Bound states of a waveguide junction with three leads

· · · · A · ·
· · · B C · ·
↑ · D E · · ↑
F G H I J K L
· · · M · · ·
· · ← N · · ·

A to N are unit squares. Each arrow continues its row or column to infinity. With hard walls, bound the eigenvalues λₙ of −∇² below the continuum.

Bounds are rounded outwards (lower ones down, upper ones up). Gaps and binding energies come from the printed numbers.

The leads are 1 wide, so the continuum's edge is π² = 9.869604. Cutting off the leads and separating these pieces, with Neumann conditions on all sides that aren't entirely wall, can only lower any level that lies below the edge:

piece | size | hard on | levels/π²
A | 1×1 | left, right, top | too high: 1 + (1/2)² = 5/4
BC | 2×1 | left, right | (1/2)² + 0 = 1/4; too high: 1 + 0 = 1
DH | 1×2 | bottom, top | 0 + (1/2)² = 1/4; too high: 0 + 1 = 1
EI | 1×2 | no side | 0 + 0 = 0; 0 + (1/2)² = 1/4; too high: 0 + 1 = 1
F | 1×1 | left, bottom | (1/2)² + (1/2)² = 1/2; too high: (1/2)² + (3/2)² = 5/2
G | 1×1 | bottom, top | too high: 0 + 1 = 1
JK | 2×1 | bottom, top | too high: 0 + 1 = 1
L, N | 1×1 | right, bottom | (1/2)² + (1/2)² = 1/2; too high: (1/2)² + (3/2)² = 5/2
M | 1×1 | left, right | too high: 1 + 0 = 1

With seven values below 1, at most seven levels lie there. Hard walls around DEHI (2×2, with 1/2) prove at least one.

Cut each lead off. A hard wall at the cut raises the levels. A Robin wall with the coefficient κ = √(t − ε), where t is that lead's threshold, can only lower any level that lies below the energy ε. With ε at the edge, finite elements (Lehmann–Goerisch from below, Ritz from above) bracket the count:

lead kept, in widths | Robin levels ≥ | hard levels ≤ | count | time
0 | 4.011, 7.893, 8.141, 8.236, 8.424, 8.827, 10.03 | 4.013, 8.087, 8.539, 9.855, 10.83 | 4 to 6 | 0.7 s
1/2 | 4.011, 8.041, 8.442, 8.902, 8.935, 9.170, 10.03 | 4.012, 8.067, 8.504, 9.593, 9.765, 10.17 | 5 to 6 | 0.8 s
3/2 | 4.011, 8.054, 8.474, 9.128, 9.141, 9.355, 10.01 | 4.012, 8.057, 8.482, 9.257, 9.272, 9.544, 10.12 | 6 | 1.0 s

Putting ε at each level gives the lower bounds below, and trial tails that decay at the rate κ give the upper ones. Binding is the edge minus the upper bound.

n | κ | lower | upper | binding/edge | gap/binding
1 | 2.42 | 4.01178 | 4.01182 | 59.4% | 0.00068%
2 | 1.346 | 8.05538 | 8.05570 | 18.4% | 0.018%
3 | 1.179 | 8.47775 | 8.47831 | 14.1% | 0.040%
4 | 0.8261 | 9.18678 | 9.18693 | 6.92% | 0.022%
5 | 0.8198 | 9.19713 | 9.19728 | 6.81% | 0.022%
6 | 0.6634 | 9.42918 | 9.42935 | 4.46% | 0.039%

So exactly six levels lie below the edge. The maps give the trial probabilities in percent (uncertified), with the sign of ψ, or ± where both signs matter.

n = 1, with under 1% in the leads:
 ·  ·  ·  · <1  ·  ·
 ·  ·  ·  1 <1  ·  ·
 ·  · 18 23  ·  ·  ·
<1  1 22 33  1 <1 <1
 ·  ·  ·  1  ·  ·  ·
 ·  ·  · <1  ·  ·  ·

n = 2, with 1% in the leads:
  ·   ·   ·   ·  −1   ·   ·
  ·   ·   · −17  −9   ·   ·
  ·   ·  −8 −15   ·   ·   ·
 <1  <1  ±1 +28  +7  +1  <1
  ·   ·   · +10   ·   ·   ·
  ·   ·   ·  +2   ·   ·   ·

n = 3, with 2% in the leads:
  ·   ·   ·   ·  −3   ·   ·
  ·   ·   · −17 −14   ·   ·
  ·   ·  +7  −7   ·   ·   ·
 +3  +8 +20 −10  −4  −1  <1
  ·   ·   ·  −3   ·   ·   ·
  ·   ·   ·  −1   ·   ·   ·

n = 4, with 28% in the leads:
  ·   ·   ·   ·  +1   ·   ·
  ·   ·   ·  +1  +2   ·   ·
  ·   ·  <1  <1   ·   ·   ·
+16  +8  +1  <1  +2 +13 +28
  ·   ·   ·  <1   ·   ·   ·
  ·   ·   ·  <1   ·   ·   ·

n = 5, with 27% in the leads:
  ·   ·   ·   ·  +1   ·   ·
  ·   ·   ·  +2  +4   ·   ·
  ·   ·  <1  −1   ·   ·   ·
+16  +7  ±1  <1  −1  −7 −15
  ·   ·   ·  +6   ·   ·   ·
  ·   ·   · +12   ·   ·   ·

n = 6, with 36% in the leads:
  ·   ·   ·   ·  <1   ·   ·
  ·   ·   ·  <1  −1   ·   ·
  ·   ·  +3  <1   ·   ·   ·
 −7  −2  +1  −6  −2  +1  +3
  ·   ·   ·  +7   ·   ·   ·
  ·   ·   · +31   ·   ·   ·